A quantum dot of 14 unit cubes in three layers

Layer 1:
· A · ·
B C D ·
· E · ·

Layer 2:
· · · ·
F G H I
J K · ·

Layer 3:
· · · ·
· L · ·
· M N ·

Layers are stacked along z, with x to the right and y up the page. Bound the lowest eigenvalue λ of the continuum −∇² in the union of A to N, with ψ = 0 on its surface. Where is the coarse lower bound's slack?

Bounds are rounded outwards (lower ones down, upper ones up). Gaps come from the printed bounds.

Enlarging the dot lowers λ, so the enclosing 4×3×3 box gives λ ≥ π²(1/16 + 1/9 + 1/9) ≥ 2.810. The ball of the same volume 14, with a radius just under 1.4952, lies lower too (Faber–Krahn), so λ ≥ π²/1.4952² ≥ 4.414. Along a wall-to-wall chord of length ℓ, the kinetic energy is at least π²/ℓ² per unit probability. Summed over the axis-parallel chords through a point, 1/ℓ² is 1/9 + 1/9 + 1/9 = 1/3 in C; 1/16 + 1/9 + 1/4 = 61/144 in G; 1/16 + 1/4 + 1/4 = 9/16 in F; 1/9 + 1/4 + 1/4 = 11/18 in K and M; 1/9 + 1/9 + 1 = 11/9 in E; 1/16 + 1/4 + 1 = 21/16 in H; and no less in A, B, D, I, J, L and N. So λ ≥ π²/3 ≥ 3.289.

A plane section, which costs at least its own lowest level (certified separately), can replace two of the chords. Each cube then pays for its section and for the chord normal to it.

normal | sections and their lower bounds | a cheapest cube | λ ≥
x | ACEGKLM 3.47; BFJ 9.58; DH 12.33; I, N 19.73 | G: 3.47 + π²/16 | 4.08
y | BCDFGHIL 3.20; EJKMN 7.68; A 19.73 | C: 3.20 + π²/9 | 4.29
z | FGHIJK 4.69; ABCDE 6.55; LMN 9.58 | G: 4.69 + π²/9 | 5.78

The inscribed 3×1×2 box BCDFGH gives λ ≤ 49π²/36 ≤ 13.44. A better trial state mixes the normalized ground states of four boxes, each extended by zero: u₁ on BCDFGH (3×1×2, level 13.44), u₂ on CEGKLM (1×2×3, level 13.44), u₃ on FGJK (2×2×1, level 14.81) and u₄ on ACE (1×3×1, level 20.84). Where they overlap, (∫uᵢuⱼ, ∫∇uᵢ·∇uⱼ) is (0.348, 1.63) for u₁u₂; (0.291, 1.77) for u₁u₃; (0.307, 1.44) for u₁u₄; (0.429, 2.60) for u₂u₃; (0.290, 3.51) for u₂u₄. These are rounded to the safe side, and ψ = 10u₁ + 10u₂ + 7u₃ + u₄ has ∫ψ² ≥ 432.34 and ∫|∇ψ|² ≤ 4471.33, so λ ≤ 10.35.

Hersch's method gives each shared face its own number p, and adds p∫ψ² over that face to the energy on one side and −p∫ψ² on the other, which changes nothing in total. Each cube then separates into intervals with these Robin coefficients at their ends (∞ at walls), and λ is at least the lowest cube's level. The table gives each interval's two coefficients and its ground state, with rounded constants and coordinates measured within the cube, and adds up the exact levels, each rounded down.

cube | x ends: ground state | y | z | level ≥
A | (∞, ∞): sin(πx) | (−3.4, ∞): sinh(3.39(1−y)) | (∞, ∞): sin(πz) | 9.86 − 11.51 + 9.86 = 8.21
B | (∞, −1.4): sinh(1.14x) | (∞, ∞): sin(πy) | (∞, −1.2): sinh(0.790z) | −1.31 + 9.86 − 0.63 = 7.92
C | (1.4, 2): cos(1.61x − 0.72) | (1.5, 3.4): sin(1.79(1−y) + 0.48) | (∞, −0.2): sin(1.43z) | 2.58 + 3.18 + 2.05 = 7.81
D | (−2, ∞): sinh(1.92(1−x)) | (∞, ∞): sin(πy) | (∞, −0.4): sin(1.26z) | −3.67 + 9.86 + 1.59 = 7.78
E | (∞, ∞): sin(πx) | (∞, −1.5): sinh(1.29y) | (∞, −1.1): sinh(0.553z) | 9.86 − 1.66 − 0.31 = 7.89
F | (∞, −1.2): sinh(0.790x) | (0.9, ∞): sin(1.99(1−y)) | (1.2, ∞): sin(2.09(1−z)) | −0.63 + 3.97 + 4.37 = 7.71
G | (1.2, 2.3): cos(1.60x − 0.64) | (0.7, ∞): sin(1.92(1−y)) | (0.2, 2.1): sin(1.21(1−z) + 0.52) | 2.57 + 3.68 + 1.46 = 7.71
H | (−2.3, 3.4): sinh(2.29(1−x) + 0.82) | (∞, ∞): sin(πy) | (0.4, ∞): sin(1.79(1−z)) | −5.25 + 9.86 + 3.20 = 7.81
I | (−3.4, ∞): sinh(3.39(1−x)) | (∞, ∞): sin(πy) | (∞, ∞): sin(πz) | −11.51 + 9.86 + 9.86 = 8.21
J | (∞, −1.7): sinh(1.55x) | (∞, −0.9): sin(0.542y) | (∞, ∞): sin(πz) | −2.42 + 0.29 + 9.86 = 7.73
K | (1.7, ∞): sin(2.22(1−x)) | (∞, −0.7): sin(0.921y) | (1.1, 1.4): cos(1.43z − 0.66) | 4.94 + 0.84 + 2.04 = 7.82
L | (∞, ∞): sin(πx) | (−0.2, ∞): sin(1.43(1−y)) | (−2.1, ∞): sinh(2.03(1−z)) | 9.86 + 2.05 − 4.12 = 7.79
M | (∞, 3.4): sin(2.51x) | (∞, 0.2): sin(1.69y) | (−1.4, ∞): sinh(1.14(1−z)) | 6.28 + 2.85 − 1.31 = 7.82
N | (−3.4, ∞): sinh(3.39(1−x)) | (∞, ∞): sin(πy) | (∞, ∞): sin(πz) | −11.51 + 9.86 + 9.86 = 8.21

Hence λ ≥ 7.71, set by F and G, which beats the planes' 5.78. Subdividing tightens this. Each row below uses the optimal p on its grid for the lower bound, and Rayleigh–Ritz with piecewise triquadratic functions for the upper one. Graded parts grow as 1:3:5 from both ends.

parts per side | numbers p | functions | lower | upper | gap/upper | time
1 | 18 | 37 | 7.79 | 9.10 | 14% | 10 ms
2 equal | 240 | 555 | 8.02 | 8.89 | 9.8% | 60 ms
4 equal | 2304 | 5719 | 8.35 | 8.80 | 5.1% | 0.7 s
4 graded | 2304 | 5719 | 8.47 | 8.77 | 3.4% | 0.7 s
6 graded | 8208 | 20867 | 8.59 | 8.75 | 1.8% | 6.2 s

With undivided cubes, the best p makes all 14 levels equal, and their Lagrange multipliers act as probabilities. On the best trial state the 14 inequalities have a total slack of 8.75 − 7.79 ≈ 0.96. The shares, uncertified, are:

cube | multiplier | trial probability | slack
G | 32.2% | 35.5% | 28.1%
C | 18.5% | 19.1% | 23.4%
K | 17.5% | 16.8% | 17.3%
F | 8.6% | 8.8% | 10.3%
E | 4.0% | 4.3% | 3.2%
J | 4.5% | 3.5% | 2.9%
B | 3.4% | 3.2% | 3.1%
H | 2.8% | 2.4% | 2.7%
L | 2.4% | 2.2% | 1.5%
M | 3.0% | 1.9% | 4.6%
D | 2.1% | 1.8% | 1.0%
A | 0.7% | 0.4% | 1.5%
the other two together | 0.3% | 0.1% | 0.4%